O(3) quantum rotors on the triangular tube

Each site of the infinite triangular tube (three legs, joined by a triangle of rungs at every step) has a unit vector n with 3 components, whose squared angular momentum L² has levels l(l + 1). A site has 2 leg bonds and 2 rung bonds.
H = ½ Σ L_i² − Σ_leg n_i·n_j − ½ Σ_rung n_i·n_j.
Bound the ground-state energy per site, e.

Bounds are rounded outwards (lower ones down, upper ones up). Gaps come from the printed bounds.

Write the coupling as −(3/2)n·γn, where the matrix γ has 1/3 on leg bonds and 1/6 on rung bonds. Then −1 ≤ γ ≤ 1, and dropping L² gives e ≥ −3/2. Next give each bond the share |γ_ij| of its ends' kinetic energy. Its ground state is rotation invariant, and there it is |γ_ij| times the pendulum L² − 3 cos θ, with cos θ = n_i·n_j, which is tridiagonal on the zonal harmonics C_l, since cos θ C_l = ((l + 1)C_(l+1) + l C_(l−1))/(2l + 1). Its off-diagonal entries are negative, so putting any positive numbers in place of the C_l bounds it by the least ratio of a row's value to its C_l. Successive ratios C_l/C_(l−1) = 0.365, 0.175, 0.113, 1, 1, … give at least −1.096. The shares add up to ½ per site, so e ≥ −0.548.

Completing a square gives L_i² ≥ div F_i − F_i² for any tangent field F_i. For a matrix B = b(γ), let F_i be the part of (Bn)_i tangent to the sphere, and s = n_i·(Bn)_i. Then L_i² ≥ 2(B_ii − s) + s² − (Bn)_i², and s² − 2s ≥ −1. What is left of H is a quadratic form in unit vectors, which its extreme eigenvalue bounds, so
e ≥ tr b − 1/2 − ½ max(b² + 3γ),
with the trace taken per site and the maximum over −1 ≤ γ ≤ 1. Closed walks, with steps u = 1/3 and v = 1/6, give tr γ² = 2u² + 2v² = 5/18, tr γ³ = 2v³ = 1/108, tr γ⁴ = 6u⁴ + 24u²v² + 6v⁴ = 11/72, tr γ⁵ = 40u²v³ + 10v⁵ = 85/3888 and tr γ⁶ = 20u⁶ + 180u⁴v² + 180u²v⁴ + 22v⁶ = 817/7776, while tr γ = 0.
b = 1.574 − 0.953γ has tr b = 1.574 and b² + 3γ = 2.477476 − 0.000044γ + 0.908209γ² ≤ 3.3858, so e ≥ −0.619.
b = 1.749 − 0.982γ − 0.41γ² has tr b ≈ 1.63511 and b² + 3γ = 3.059001 − 0.435036γ − 0.469856γ² + 0.80524γ³ + 0.1681γ⁴ ≤ 3.1275, so e ≥ −0.429.
b = 1.753 − 0.86γ − 0.386γ² − 0.237γ³ has tr b ≈ 1.64358 and b² + 3γ = 3.073009 − 0.01516γ − 0.613716γ² − 0.167002γ³ + 0.556636γ⁴ + 0.182964γ⁵ + 0.056169γ⁶ ≤ 3.0732, so e ≥ −0.394.
The spherical model's b = √(3 − 3γ) has tr b ≥ 1.6438 by Gauss quadrature, so e ≥ −0.357, which is the spin-wave energy less 1/2.

From above, independent rotors with |ψ|² = exp(κ cos θ) have ⟨cos θ⟩ = m(κ) = coth κ − 1/κ and energy ¼κm − (3/2)m². At κ = 2.6, m = 0.6265 and e ≤ −0.181. If |ψ|² is the distribution of the directions of correlated Gaussian vectors, the bound is only −0.169.

The table collects the lower bounds, by the degree of b. Gaps to −0.181 are relative to the best trial state's |e|, 0.181.
method | e ≥ | gap | seconds
single bonds | −0.548 | 203% | –
degree 1 | −0.619 | 242% | 0.006
degree 2 | −0.429 | 137% | 0.009
degree 3 | −0.394 | 118% | 0.01
degree 5 | −0.368 | 103% | 0.02
degree 8 | −0.361 | 99% | 0.07
square root | −0.357 | 97% | 0.1
So −0.357 ≤ e ≤ −0.181. Second-order perturbation theory gives −(1 + 1/4)/6 ≈ −0.208, which isn't excluded. Spin waves give −3/2 + 1.644 ≈ 0.14, above a trial state.

With N components, the coupling scaled as N(N − 1), and the better lower bound's gap relative to the size of the upper bound:
N | factor | e ≥ (bonds) | e ≥ (square root) | e ≤ | state | gap
2 | 1/3 | −0.190 | −0.151 | −0.070 | product | 116%
5 | 10/3 | −1.77 | −1.00 | −0.64 | Gaussian | 56%
9 | 12 | −6.22 | −3.22 | −2.54 | Gaussian | 27%
16 | 40 | −20.47 | −10.14 | −8.89 | Gaussian | 14%
32 | 496/3 | −83.86 | −40.43 | −37.89 | Gaussian | 6.7%